Relaxation rate of a birth–death process with self-repressed production

A count n = 0, 1, 2, … rises by one at rate b(n) = 40/(n + 5) (self-repressed production) and falls by one at rate d(n) = n + 0.2n(n − 1) (decay + pairwise competition). Bound the generator's gap Δ, with no cut-off on n.

Bounds are rounded outwards (lower ones down, upper ones up), and the constant B in Hardy's inequality is rounded up. Percentages come from the printed bounds.

For any observable f, the differences f(n+1) − f(n) decay under a tridiagonal matrix whose row n is −d(n), a(n) = b(n) + d(n+1), −b(n+1). Constants drop out, so its lowest level is Δ. A positive trial vector with successive ratios v(n) gives Chen's Barta-type bound Δ ≥ inf κ(n), κ = a(n) − d(n)/v(n−1) − b(n+1)v(n).
With v = 1, κ = (2n³ + 27n² + 115n + 350)/[5(n + 5)(n + 6)], and runs 7/3, 2.35, 88/35, 124/45, 137/45, 37/11, …. Its least value is at n = 0, so Δ ≥ 7/3.

From π(n+1)/π(n) = b(n)/d(n+1), the equilibrium π runs 0.0098, 0.079, 0.218, 0.297, 0.232, 0.115, 0.038, 0.0090, …, with median 3. Hardy's inequality gives Δ ≥ 1/(4B), where B is the largest product of a tail's probability and the resistance Σ1/(πb) between it and the median. From the unrounded π, the largest on each side are 0.307 × 0.801 for n ≤ 2 and 0.164 × 1.64 for n ≥ 5. So Δ ≥ 1/(4 × 0.269) ≥ 0.929.

To force κ ≥ x, take p(n) = b(n+1)v(n) from the pivots p(n) = a(n) − x − b(n)d(n)/p(n−1):
n | b | d | a | p at x = 2.75, rounded down | at 2.76, up
0 | 8 | 0 | 9 | 6.25 | 6.24
1 | 20/3 | 1 | 136/15 | 5.25 | 5.24
2 | 40/7 | 2.4 | 347/35 | 4.55 | 4.54
3 | 5 | 4.2 | 11.4 | 4.03 | 4.02
4 | 40/9 | 6.4 | 121/9 | 3.63 | 3.61
5 | 4 | 9 | 16 | 3.33 | 3.27
6 | 40/11 | 12 | 1047/55 | 3.18 | 2.94
7 | 10/3 | 15.4 | 338/15 | 3.64 | 2.32
8 | 40/13 | 19.2 | 1721/65 | – | −1.74
As p(7) ≥ b(8), continue with v = 1. Then κ(8 + j) − 2.75 ≥ (8j³ + 245j² + 2239j + 6078)/[20(j + 13)(j + 14)] ≥ 0, so Δ ≥ 2.75. The pivot −1.74 shows that a finite block has a level at or below 2.76, so Δ ≤ 2.76.

The same two tests, with x optimized:
pivots kept | tail v | Δ ≥ | Δ ≤ | width over the best upper bound | seconds
2 | 1 | 2.34 | 6.46 | 150% | 0.09
3 | 1 | 2.45 | 4.80 | 85% | 0.1
5 | 1 | 2.683 | 3.18 | 18% | 0.1
6 | 1 | 2.733 | 2.90 | 6.1% | 0.09
8 | 1 | 2.75480 | 2.7617 | 0.25% | 0.1
9 | 1 | 2.75547 | 2.75636 | 0.032% | 0.1
11 | 1 | 2.75556 | 2.75557 | <0.001% | 0.1

So 2.75556 ≤ Δ ≤ 2.75557, a width of under 0.001% of the upper bound. Hardy reaches 34% of that bound, and v = 1 reaches 85%. The test function n has ⟨b⟩/Var n ≈ 5.00/1.80, about 1.01 times that bound (uncertified).